A conformal image of the disc, of degree 6

The region is the image of |z| < 1 under f = z + z²/4 + z³/6 + z⁴/16 + z⁵/20 + z⁶/24. Bound the lowest eigenvalue λ of the continuum −∇² with a hard wall.

Bounds are rounded outwards (lower ones down, upper ones up). Gaps and percentages come from the printed bounds.

Here f′ = 1 + z/2 + z²/2 + z³/4 + z⁴/4 + z⁵/4. As (1 − z)f′ = 1 − z/2 − z³/4 − z⁶/4 has a positive real part, f is close-to-convex and so one-to-one (Kaplan). Pulled back to the disc, with z = r exp(iθ), the problem is −∇²ψ = λ|f′|²ψ. The area is π(1 + 1/8 + 1/12 + 1/64 + 1/80 + 1/96) ≤ 1.24688π, so with j = 2.4048255…, Faber–Krahn gives λ ≥ j²/1.24688 ≥ 4.638. The trial state 1 − r² gives λ ≤ 1/(1/6 + 1/96 + 1/240 + 1/1920 + 1/3360 + 1/5376) ≤ 5.487. The torsion function solves −∇²w₁ = |f′|² term by term:

source | term of w₁ | ∫source×w₁/π
1 | (1 − r²)/4 | 255/1792
r²/4 | (1 − r⁴)/64 | 0.012092
r⁴/4 | (1 − r⁶)/144 | 0.006122
r⁶/16 | (1 − r⁸)/1024 | 0.000926
r⁸/16 | (1 − r¹⁰)/1600 | 0.000621
r¹⁰/16 | (1 − r¹²)/2304 | 0.000446
r × cos θ | (r − r³)/8 × cos θ | 0.014249
r³/2 × cos θ | (r − r⁵)/48 × cos θ | 0.003644
r⁵/4 × cos θ | (r − r⁷)/192 × cos θ | 0.001111
r⁷/8 × cos θ | (r − r⁹)/640 × cos θ | 0.000374
r⁹/8 × cos θ | (r − r¹¹)/960 × cos θ | 0.000270
r² × cos 2θ | (r² − r⁴)/12 × cos 2θ | 1/224
r⁴/4 × cos 2θ | (r² − r⁶)/128 × cos 2θ | 0.000678
r⁶/4 × cos 2θ | (r² − r⁸)/240 × cos 2θ | 0.000457
r⁸/8 × cos 2θ | (r² − r¹⁰)/768 × cos 2θ | 0.000164
r³/2 × cos 3θ | (r³ − r⁵)/32 × cos 3θ | 0.000614
r⁵/4 × cos 3θ | (r³ − r⁷)/160 × cos 3θ | 0.000207
r⁷/4 × cos 3θ | (r³ − r⁹)/288 × cos 3θ | 0.000150
r⁴/2 × cos 4θ | (r⁴ − r⁶)/40 × cos 4θ | 0.000283
r⁶/4 × cos 4θ | (r⁴ − r⁸)/192 × cos 4θ | 0.000102
r⁵/2 × cos 5θ | (r⁵ − r⁷)/48 × cos 5θ | 1/8064

The last column adds up to m₁ ≤ 0.18940. The disc with the same torsional rigidity πm₁ has a lower level (Kohler-Jobin), so λ ≥ j²/√(8m₁) ≥ 4.6982. Iterate −∇²wₙ₊₁ = |f′|²wₙ exactly, with mₙ = ∫|f′|²wₙ/π and m₀ = area/π. Then wₙ has the energy m₂ₙ₋₁/m₂ₙ, an upper bound, and the variance m₂ₙ₋₂/m₂ₙ − (m₂ₙ₋₁/m₂ₙ)². From below, Payne–Rayner's (∫ψ)² ≥ (4π/λ)∫ψ² gives λ²ⁿ⁺¹ ≥ 4/m₂ₙ, and Temple can use λ₂ ≥ 9.27, twice Faber–Krahn's bound (Krahn–Szegő).

n | m₂ₙ₋₁ | m₂ₙ | variance | Payne–Rayner | Temple | upper | Temple's gap/upper | time so far
1 | 0.18939675 | 0.038438165 | 8.16 | 4.7036 | 3.048 | 4.928 | 38% | 3 ms
2 | 0.0080520545 | 0.0016957165 | 0.12 | 4.7265 | 4.721 | 4.7485 | 0.58% | 20 ms
3 | 0.00035746876 | 7.5372260×10⁻⁵ | 0.0046 | 4.7312 | 4.7416 | 4.74271 | 0.023% | 70 ms

The best mixtures of the first two, three and four iterates put λ in [4.730, 4.744], [4.742396, 4.742458] and [4.742449, 4.742451]. Against the last upper bound, Faber–Krahn is 2.2% too low, and Kohler-Jobin 0.93%.